Glauber dynamics of the hard-core gas on the sawtooth chain

Every site of the sawtooth chain (each base site has 2 base bonds and 2 slanted bonds; each tip site has 2 slanted bonds) has a particle (●) or none (○). A configuration's weight has a factor 0 per bond with both ends occupied, 2/3 per particle on base sites and 1/4 per particle on tip sites. At rate 1 each site is redrawn given the rest. Bound the generator's least nonzero decay rate Δ, for all large periodic systems whose length is a multiple of 6 cells.

All bounds and ranges are rounded outwards (lower limits down, upper ones up). The percentage width comes from the printed bounds.

Dobrushin's bound. A one-site difference between two coupled copies heals at rate 1. It spreads to a neighbour no faster than its influence, the total variation by which it changes that neighbour's law. So Δ ≥ 1 − Σ influence. Throughout, outside neighbours are treated as independent, even if shared or adjacent, which only adds cases. A site's law, as one neighbour (the partner) changes, with one row for each value of its odds:
other neighbours | odds ●:○ without the partner | P(●) if the partner is ●, ○ | influence
base site, base bond:
base ●, slanted ●● | 0:1 | 0, 0 | 0
base ○, slanted ○○ | 2:3 | 0, 2/5 | 2/5
base site, slanted bond:
base ●●, slanted ● | 0:1 | 0, 0 | 0
base ○○, slanted ○ | 2:3 | 0, 2/5 | 2/5
tip site, slanted bond:
slanted ● | 0:1 | 0, 0 | 0
slanted ○ | 1:4 | 0, 1/5 | 1/5
Here weighting base and tip sites 4:3 multiplies each term by the neighbour's weight over the site's, and 1 − max(2·2/5 + (3/2)·1/5, (8/3)·2/5) is −1/10, so it fails.

Pairs. Minus the generator is a sum H of projectors hₓ = 1 − (conditional average over site x), which commute unless adjacent, so H² ≥ H + Σ{h,h′} over bonds. Also {h,h′} ≥ −c(th + h′/t) for any t > 0, with c the two sites' maximal correlation given the rest. The largest distinct values:
bond | their odds without each other | joint weights | c²
base | 2:3, 2:3 | [[0,2], [2,3]] | 4²/(2·5·2·5) = 4/25
slanted | 2:3, 1:4 | [[0,8], [3,12]] | 24²/(8·15·3·20) = 2/25
So c ≤ 2/5 on base bonds and 0.2829 on slanted bonds. Then weighting base and tip sites 2:1 multiplies each term by the neighbour's weight over the site's, and 1 − max(2·2/5 + 1·0.2829, 4·0.2829) is about −0.13, so it fails.

Clusters. A semidefinite program shares the products in H² among the bonds and the connected sets of k sites, so that each set's Σb{h,h′} + Σah is ≥ 0 for every boundary. Then Δ ≥ 1 − Σa, summed over the sets that contain a site.
k | shapes | boundary cases | Δ ≥ (each a constant) | Δ ≥ (each a depends on the neighbours) | unknowns in the latter | seconds
2 | 2 | 5 | fails (≈ −0.093) | fails (≈ −0.093) | 3 | 0.01
3 | 4 | 25 | 0.313 | 0.313 | 21 | 0.02
4 | 5 | 54 | 0.373 | 0.373 | 45 | 0.04
5 | 9 | 145 | 0.402 | 0.402 | 108 | 0.2
Without the positive products of non-neighbours, k = 5 gives 0.266.

Upper bound. Δ ≤ ⟨H²⟩/⟨H⟩ for any test function. Take Σεₓuₓ, with u = 1, 0 on ●, ○ and ε having phases in multiples of π/3 whose differences have mean cosine −1 on base bonds and 0 on slanted bonds (averaging over the pattern's symmetric images gives every such bond that mean), of size 4:1 on base and tip sites. With dₓ = hₓuₓ, the ratio is 1 + 2Σ_bonds Re(ε*ε′)⟨dd′⟩/Σ_sites |ε|²⟨d²⟩. Each average lies between its extremes over all boundary conditions of a surrounding patch:
patch | ⟨d²⟩ base | ⟨d²⟩ tip | ⟨dd′⟩ base | ⟨dd′⟩ slanted | Δ ≤
7 sites (0.01 s) | 0.097 to 0.151 | 0.086 to 0.103 | 0.0223 to 0.0443 | 0.0195 to 0.0301 | 0.717
10 sites (0.01 s) | 0.103 to 0.125 | 0.09 to 0.102 | 0.0237 to 0.0365 | 0.0207 to 0.0249 | 0.640
14 sites (0.03 s) | 0.116 to 0.122 | 0.0962 to 0.0989 | 0.0265 to 0.0297 | 0.0232 to 0.0243 | 0.587
20 sites (0.6 s) | 0.1171 to 0.118 | 0.0971 to 0.0975 | 0.0282 to 0.0286 | 0.0234 to 0.0236 | 0.546
Per cell, the last is 1 + (−32·0.0282)/(16·0.118 + 0.0975). So 0.402 ≤ Δ ≤ 0.546, a width of 26% of the upper bound.